A sum of squares for spinless fermions on a square

The c are fermion operators, and n = c†c. There are N particles. Enclose the lowest eigenvalue E₀ of
  (a) H = −2n₁n₂ + 4n₁n₄ + 4n₂n₃ − 2n₃n₄ − (c†₁c₂ + c†₁c₄ + c†₂c₃ + c†₃c₄ + h.c.); N = 2
  (b) H = −n₁n₂ − n₁n₄ − n₂n₃ − n₃n₄ − (c†₁c₂ + c†₁c₄ + c†₂c₃ + c†₃c₄ + h.c.); N = 2

Bounds are rounded outwards (lower ones down, upper ones up). Unless stated otherwise, percentages come from the rounded numbers as printed.

(a) The aim is to write the energy as a constant plus squares A†A, whose means cannot be negative. H is unchanged by complex conjugation and the site permutations (1 2)(3 4) and (1 3)(2 4). Average the ground state over the group that these generate, and write ≃ between operators that then have equal means. Then H ≃ −4c†₁c₂ − 4c†₁c₄ − 4n₁n₂ + 8n₁n₄. Take
  A₁ = 8c₁ − 3c₂ + 3c₃ − 15c₄ + 4n₂c₃ + 9n₃c₄ − 3n₄c₃
    A₁†A₁ = 64n₁ + 9n₂ + 9n₃ + 225n₄ + 40n₂n₃ − 198n₃n₄ − 24n₂n₃n₄ − (24c†₁c₂ − 24c†₁c₃ + 120c†₁c₄ + 9c†₂c₃ − 45c†₂c₄ + 45c†₃c₄ − 32n₂c†₁c₃ + 60n₂c†₃c₄ − 72n₃c†₁c₄ + 27n₃c†₂c₄ + 24n₄c†₁c₃ − 9n₄c†₂c₃ + h.c.) ≃ 307n₁ − 138c†₁c₂ + 138c†₁c₃ − 258c†₁c₄ − 198n₁n₂ + 40n₁n₄ + 162n₁c†₂c₃ − 38n₂c†₁c₃ − 120n₃c†₁c₂ − 24n₁n₂n₃
  A₂ = c†₁ + 4c†₂ + 2c†₃ + 3c†₄ − 2n₁c†₄ + 4n₄c†₃
    A₂†A₂ = 30 − 9n₁ − 16n₂ − 4n₃ + 23n₄ + 8n₁n₄ − 32n₃n₄ − (4c†₁c₂ + 2c†₁c₃ + c†₁c₄ + 8c†₂c₃ + 12c†₂c₄ + 18c†₃c₄ − 8n₁c†₂c₄ − 12n₁c†₃c₄ + 4n₄c†₁c₃ + 16n₄c†₂c₃ + h.c.) ≃ 30 − 6n₁ − 44c†₁c₂ − 28c†₁c₃ − 18c†₁c₄ − 32n₁n₂ + 8n₁n₄ − 32n₁c†₂c₃ + 8n₂c†₁c₃ + 24n₃c†₁c₂
  (Σn − 2) ≃ −2 + 4n₁, whose mean is 0
Let W = A₁†A₁ + 5A₂†A₂ − 69(Σn − 2), and compare it with the energy term by term:
operator | coefficient in W | in 90H
c†₁c₂ | −138 + 5·(−44) = −358 | −360
c†₁c₄ | −258 + 5·(−18) = −348 | −360
n₁n₂ | −198 + 5·(−32) = −358 | −360
n₁n₄ | 40 + 5·8 = 80 | 720
n₁ | 307 + 5·(−6) − 69·4 = 1 | 0
n₂c†₁c₃ | −38 + 5·8 = 2 | 0
c†₁c₃ | 138 + 5·(−28) = −2 | 0
n₁c†₂c₃ | 162 + 5·(−32) = 2 | 0
n₃c†₁c₂ | −120 + 5·24 = 0 | 0
n₁n₂n₃ | −24 | 0
1 | 5·30 − 69·(−2) = 288 | 0
So 90H ≃ W − 288 − n₁ − 2c†₁c₂ + 2c†₁c₃ − 12c†₁c₄ − 2n₁n₂ + 640n₁n₄ − 2n₁c†₂c₃ − 2n₂c†₁c₃ + 24n₁n₂n₃. As ⟨W⟩ ≥ 0 and products of n's have means in [0, 1] and the other terms in [−½, ½], E₀ ≥ (−288 − 1 − 1 − 1 − 6 − 2 − 1 − 1)/90 = −301/90 ≥ −3.3445.

For an upper bound, take the state (unnormalized; a ket lists its sites' occupations, and its own creation operators stand in the order of those sites):
  3|1100⟩ + 2|1010⟩ − 2|0101⟩ − 3|0011⟩ on sites 1, 2, 3 and 4, with ⟨c†₁c₂⟩ = ⟨c†₃c₄⟩ = ⟨n₁n₄⟩ = ⟨n₂n₃⟩ = 0, ⟨c†₁c₄⟩ = ⟨c†₂c₃⟩ = 6/13, ⟨n₁n₂⟩ = ⟨n₃n₄⟩ = 9/26
This gives −4·(6/13) = −24/13 from the hopping and −4·(9/26) = −18/13 from the interaction. So ⟨H⟩ = −42/13 ≤ −3.2307.

Hence −3.3445 ≤ E₀ ≤ −3.2307, a gap of 6.2% of the energy that the trial state gains by hopping (1.846). Numerically (uncertified) E₀ ≈ −3.2361, so the lower bound has 95% of the slack. Of the unrounded lower bound's slack in the ground state, in shares rounded to add up, the squares in turn hold 28%, 11%, and the leftover terms 61%.

(b) H is unchanged by complex conjugation and the site permutations (1 2 3 4) and (1 3). Average the ground state over the group that these generate, and write ≃ between operators that then have equal means. Then H ≃ −8c†₁c₂ − 4n₁n₂. Take
  A₁ = c₁ − c₂ + c₃ − c₄
    A₁†A₁ = n₁ + n₂ + n₃ + n₄ − (c†₁c₂ − c†₁c₃ + c†₁c₄ + c†₂c₃ − c†₂c₄ + c†₃c₄ + h.c.) ≃ 4n₁ − 8c†₁c₂ + 4c†₁c₃
  A₂ = c†₁ + c†₂ + c†₃ + c†₄
    A₂†A₂ = 4 − n₁ − n₂ − n₃ − n₄ − (c†₁c₂ + c†₁c₃ + c†₁c₄ + c†₂c₃ + c†₂c₄ + c†₃c₄ + h.c.) ≃ 4 − 4n₁ − 8c†₁c₂ − 4c†₁c₃
  A₃ = n₁ − c†₁c₂ − n₁n₂
    A₃†A₃ = n₁ + n₂ − 2n₁n₂ − (c†₁c₂ + h.c.) ≃ 2n₁ − 2c†₁c₂ − 2n₁n₂
  (Σn − 2) ≃ −2 + 4n₁, whose mean is 0
Let W = A₁†A₁ + A₂†A₂ + 8A₃†A₃ − 4(Σn − 2):
operator | in W | in 4H
c†₁c₂ | −8 − 8 + 8·(−2) = −32 | −32
n₁n₂ | 8·(−2) = −16 | −16
n₁ | 4 − 4 + 8·2 − 4·4 = 0 | 0
c†₁c₃ | 4 − 4 = 0 | 0
1 | 4 − 4·(−2) = 12 | 0
So 4H ≃ W − 12. As ⟨W⟩ ≥ 0, E₀ ≥ −3.

For an upper bound, take the state:
  2|1100⟩ + 3|1010⟩ + 2|1001⟩ + 2|0110⟩ − 2|0011⟩ on sites 1, 2, 3 and 4, with ⟨c†₁c₂⟩ = ⟨c†₁c₄⟩ = ⟨c†₂c₃⟩ = ⟨c†₃c₄⟩ = 6/25, ⟨n₁n₂⟩ = ⟨n₁n₄⟩ = ⟨n₂n₃⟩ = ⟨n₃n₄⟩ = 4/25
This gives −8·(6/25) = −48/25 from the hopping and −4·(4/25) = −16/25 from the interaction. So ⟨H⟩ = −2.56.

Hence −3 ≤ E₀ ≤ −2.56, a gap of 23% of the energy that the trial state gains by hopping (1.92). Numerically E₀ ≈ −2.5616, so the lower bound has over 99% of the slack. The squares hold 4%, 3%, 93%.